The hyperfine ground state of a colour centre with 6 nuclei

A spin 3/2, S₁, has H = Σ A S₁·I (model values, MHz) with 1 × ¹⁵N (I = 1/2, A = 15), 2 × ¹³C (I = 1/2, A = 12) and 3 × ¹³C (I = 1/2, A = 8). Bound the lowest energy E₀.

Bounds are rounded outwards (lower ones down, upper ones up), term by term in the sums for δ. Errors come from the printed bounds.

E₀ is at least the sum of the minima of H's parts, and for spins a ≤ b a dot product lies between −a(b+1) and ab. Nucleus by nucleus, E₀ ≥ −15×(1/2)×(3/2 + 1) − 2×12×(1/2)×(3/2 + 1) − 3×8×(1/2)×(3/2 + 1) = −78.75.

Call the groups' total spins S₂ to S₄. A star of bonds has no sign problem, so by Perron–Frobenius the ground state has each at its largest size, K = 1/2 for S₂, 2×1/2 = 1 for S₃ and 3×1/2 = 3/2 for S₄. Lieb–Mattis gives its total spin, S = |1/2 + 1 + 3/2 − 3/2| = 3/2. The collinear state gives E₀ ≤ −(3/2)×(15×1/2 + 12×1 + 8×3/2) = −47.25, and group by group E₀ ≥ −15×(1/2)×(3/2 + 1) − 12×1×(3/2 + 1) − 8×(3/2)×(3/2 + 1) = −78.75.

Slice the couplings into nested layers, each with one coupling to a sum of spins S(…):
  3 S₁·S₂ ≥ −3×(1/2)×(3/2 + 1) = −3.75
  4 S₁·S(2,3) ≥ −4×(3/2)×(3/2 + 1) = −15
  8 S₁·S(2,3,4) ≥ −8×(3/2)×(3 + 1) = −48
So E₀ ≥ −66.75.

Split S₁ into 3 spins 1/2, and minimize each alone. For spin 1/2 and A > 0 the ground state has every group up and the central spin down, mixed with single flip-flops. Its energy is −ΣAK/2 − δ, where the secular equation reads δ = Σ A²K/(2ΣAK + 2δ − A). Here 2ΣAK = 63 and A²K = 15²×1/2 = 112.5, 12²×1 = 144, 8²×3/2 = 96. The right side falls with δ, so upper and lower bounds alternate, starting from half the largest A:
  δ ≤ 7.5 gives δ ≥ 112.5/63 + 144/66 + 96/70 ≥ 1.785 + 2.181 + 1.371 = 5.337
  δ ≥ 5.337 gives δ ≤ 112.5/58.674 + 144/61.674 + 96/65.674 ≤ 1.918 + 2.335 + 1.462 = 5.715
  δ ≤ 5.715 gives δ ≥ 112.5/59.43 + 144/62.43 + 96/66.43 ≥ 1.8929 + 2.3065 + 1.4451 = 5.6445
  δ ≥ 5.6445 gives δ ≤ 112.5/59.289 + 144/62.289 + 96/66.289 ≤ 1.8975 + 2.3119 + 1.4483 = 5.6577
So E₀ ≥ −3×(63/4 + 5.6577) = −64.2231.

From above, couple spins of sizes a and b to c (a ⊗ b → c), step by step. In a coupled state Sᵢ acts as gᵢS(X) (projection theorem), with g = 1 at first. Joining X to Y adds the energy G times the product S(X)·S(Y), where G = Σ A gᵢgⱼ over the bonds between them:
  Align S(2,3,4) to 3: g = 1/6 for spin 1/2, 1/3 for spin 1 and 1/2 for spin 3/2.
  S₁ with S(2,3,4), 3/2 ⊗ 3 → 3/2: product (3.75 − 3.75 − 12)/2 = −6, G = 15×(1/6) + 12×(1/3) + 8×(1/2) = 10.5, energy −63.
So E₀ ≤ −63, with S = 3/2.

Diagonalizing 15 states certifies −63.701 ≤ E₀ ≤ −63.700 MHz. Measured from the upper end, and relative to the 16.45 that it gains below the collinear state, the errors are 91% for nuclei, 91% for groups, 19% for layers, 3.2% for δ and 4.3% for the coupled state. At total Sᶻ = 3/2, ⟨Sᶻ⟩ ≈ −0.874 for S₁, 0.339 for S₂, 0.745 for S₃ and 1.289 for S₄, which add up to it apart from rounding.